TE gap above band 1 of a hexagonal photonic crystal of round holes, with plane group p3

Light in the plane of an infinite crystal obeys −∇·(∇H/ε) = (2πν)² H, for the field perpendicular to the plane, where ν is 1 over the vacuum wavelength. The cell is spanned by two unit vectors 120° apart. With centres in fractional coordinates, ε = 1 in discs of radius 0.21 centred at (0.45, 0.4), (0.6, 0.05) and (0.95, 0.55); and ε = 12 elsewhere. Bound max ν₁(k) and min ν₂(k) over the Brillouin zone.

Bounds, including that on |k|, are rounded outwards (lower ones down, upper ones up). So are the percentages that bound gap/midgap, which come from the printed bounds on ν.

Wave vectors are listed in the reciprocal basis, so exp(2πi G·r) is periodic for integers G = (h, j), and |G|² = (4/3)[h² + hj + j²]. The discs fill f = 3×π×0.21²/(√3/2) ≈ 0.47993 of the cell. So 1/ε has mean 0.5233 and Fourier coefficients (11/12) × f F S, where F = 2J₁(x)/x at x = 2π|G| × radius, and S is the mean of exp(−2πi G·r) over the centres. These are the first few, with each entry calculated from unrounded values:

G | G² | x | F | S | coefficient
(1, 0) | 4/3 | 1.52 | 0.737 | −0.270 + 0.196i | −0.0874 + 0.0635i
(1, 1) | 4 | 2.64 | 0.348 | −0.333 + 0.539i | −0.0511 + 0.0827i
(2, 0) | 16/3 | 3.05 | 0.211 | 0.642 + 0.075i | 0.0596 + 0.0069i
(1, 2) | 28/3 | 4.03 | −0.039 | 0.214 − 0.119i | −0.0036 + 0.0020i
(2, 1) | 28/3 | 4.03 | −0.039 | −0.420 − 0.753i | 0.0071 + 0.0128i
(3, 0) | 12 | 4.57 | −0.109 | 0.103 + 0.317i | −0.0049 − 0.0152i
(2, 2) | 16 | 5.28 | −0.131 | 0.127 | −0.0073

Write [g] for a function's matrix in the kept plane waves. Ritz's method, with [1/ε], gives upper bounds. By Cauchy–Schwarz, multiplication by a positive g is at least the operator that is [1/g]⁻¹ on those waves and 0 on the rest. Apply that to g = 1/ε − 1/c, with a constant c > 12. The omitted waves then decouple and see ε = c. So replacing [1/ε] by 1/c + [1/g]⁻¹ gives lower bounds, so long as each omitted wave has |k + G|² ≥ cν².

For example, at k = (1/2, 0) keep the two waves with |k + G|² = 1/3, the next having 1. The better standing wave puts 0.4799 − 0.1178 of its squared gradient in the discs, so ν₁² ≤ (1/3)×(0.3621/1 + 0.6379/12), or ν₁ ≤ 0.373. For ν = 0.189, c ≈ 27.99, and the replacement's smaller eigenvalue is 1/c + 1/(0.3621×1.0371 + 0.6379×21.006) ≈ 0.1083, at least ν²/|k|² ≈ 0.1072. So ν₁ ≥ 0.189 there.

Symmetry and time reversal leave 1/6 of the zone, a triangle with corners Γ = (0, 0), K′ = (2/3, −1/3) and K = (1/3, 1/3). There |k| ≤ 0.667, so c = (least omitted |G| − 0.667)²/0.47², rounded down, serves up to ν = 0.47. The usual inverse rule, [ε]⁻¹, is the limit c → ∞, which has no such guarantee. Where a coarse search puts the edges:

waves | next G² | c | ν₁ at K′ | ν₂ at M = (1/2, 0) | ν₂ by the inverse rule | time
19 | 28/3 | 25.8 | [0.236, 0.342] | [0.264, 0.415] | 0.289 | 4 ms
61 | 76/3 | 86.3 | [0.247, 0.279] | [0.296, 0.372] | 0.301 | 8 ms
199 | 76 | 293 | [0.248, 0.263] | [0.304, 0.353] | 0.305 | 84 ms
595 | 676/3 | 931 | [0.2493, 0.2565] | [0.306, 0.340] | 0.306 | 2.9 s

With 595 waves, the symmetry points and corners have:

k | vacuum ν² | ν₁ | ν₂
Γ | 0, 4/3 (×6) | [0.000, 0.001] | [0.438, 0.452]
M = (1/2, 0) | 1/3 (×2) | [0.223, 0.231] | [0.306, 0.340]
K′ | 4/9 (×3) | [0.249, 0.257] | [0.325, 0.351]

The quadratic form is convex in k. So on a triangle, the top Ritz value in the centre's lowest state is greatest at a corner, and bounds ν₁ from above. Five triangles give ν₁ ≤ 0.341:

corners | its ν there
Γ, (1/3, −1/6), (1/6, 1/6) | 0.107, 0.192, 0.192
(1/6, 1/6), (1/3, −1/6), (1/3, 1/12) | 0.180, 0.196, 0.215
(1/6, 1/6), (1/3, 1/12), K | 0.192, 0.215, 0.316
(1/3, −1/6), (1/2, 0), K | 0.260, 0.256, 0.341
(1/3, −1/6), K′, (1/2, 0) | 0.223, 0.309, 0.275

For ν₂, take the lower-bound form, replace it by its tangent in k at the centre, and add a large penalty, of rank one, on its own lowest state there. The least eigenvalue is then at most ν₂², and concave in k, so it's least at a corner. Five triangles give ν₂ ≥ 0.228:

corners | its ν there
Γ, (1/3, −1/6), (1/6, 1/6) | 0.430, 0.360, 0.360
(1/6, 1/6), (1/3, −1/6), (1/3, 1/12) | 0.370, 0.359, 0.329
(1/6, 1/6), (1/3, 1/12), K | 0.368, 0.331, 0.274
(1/3, −1/6), (1/2, 0), K | 0.332, 0.287, 0.228
(1/3, −1/6), K′, (1/2, 0) | 0.357, 0.283, 0.270

Now bisect the worst cell repeatedly, each half keeping its parent's bound if that is better.

triangles | max ν₁ ≤ | min ν₂ ≥ | gap/midgap ≥ | time
1 + 1 | 0.378 | 0.091 | not proved | 1.4 s
5 + 5 | 0.341 | 0.228 | not proved | 8.9 s
20 + 20 | 0.263 | 0.299 | 12.8% | 34 s
80 + 80 | 0.257 | 0.306 | 17.4% | 130 s

So 0.257 < ν < 0.306 has no TE mode. Conversely ν₁ ≥ 0.2493 at K′ and ν₂ ≤ 0.340 at M = (1/2, 0), which encloses both edges and limits the ratio to 30.8%. Before rounding, the cutoff's uncertainty in those two levels makes up nearly all of the enclosures' combined width. The Ritz states of ν₁ at K and ν₂ at M = (1/2, 0) hold 89% and 53% of their electric energy where ε = 12.

TM modes fill this gap: band 2 runs from below 0.235 at M = (1/2, 0) to above 0.365 at Γ.

With 301 waves and other sizes:

radius | max ν₁ | min ν₂
0.18 | [0.230, 0.238] | [0.248, 0.268]
0.2 | [0.242, 0.251] | [0.281, 0.320]
0.22 | [0.257, 0.270] | [0.337, 0.372]

Raising ε anywhere lowers every frequency, so 0.27 < ν < 0.281 stays free of TE modes even if each radius errs independently by up to 0.01.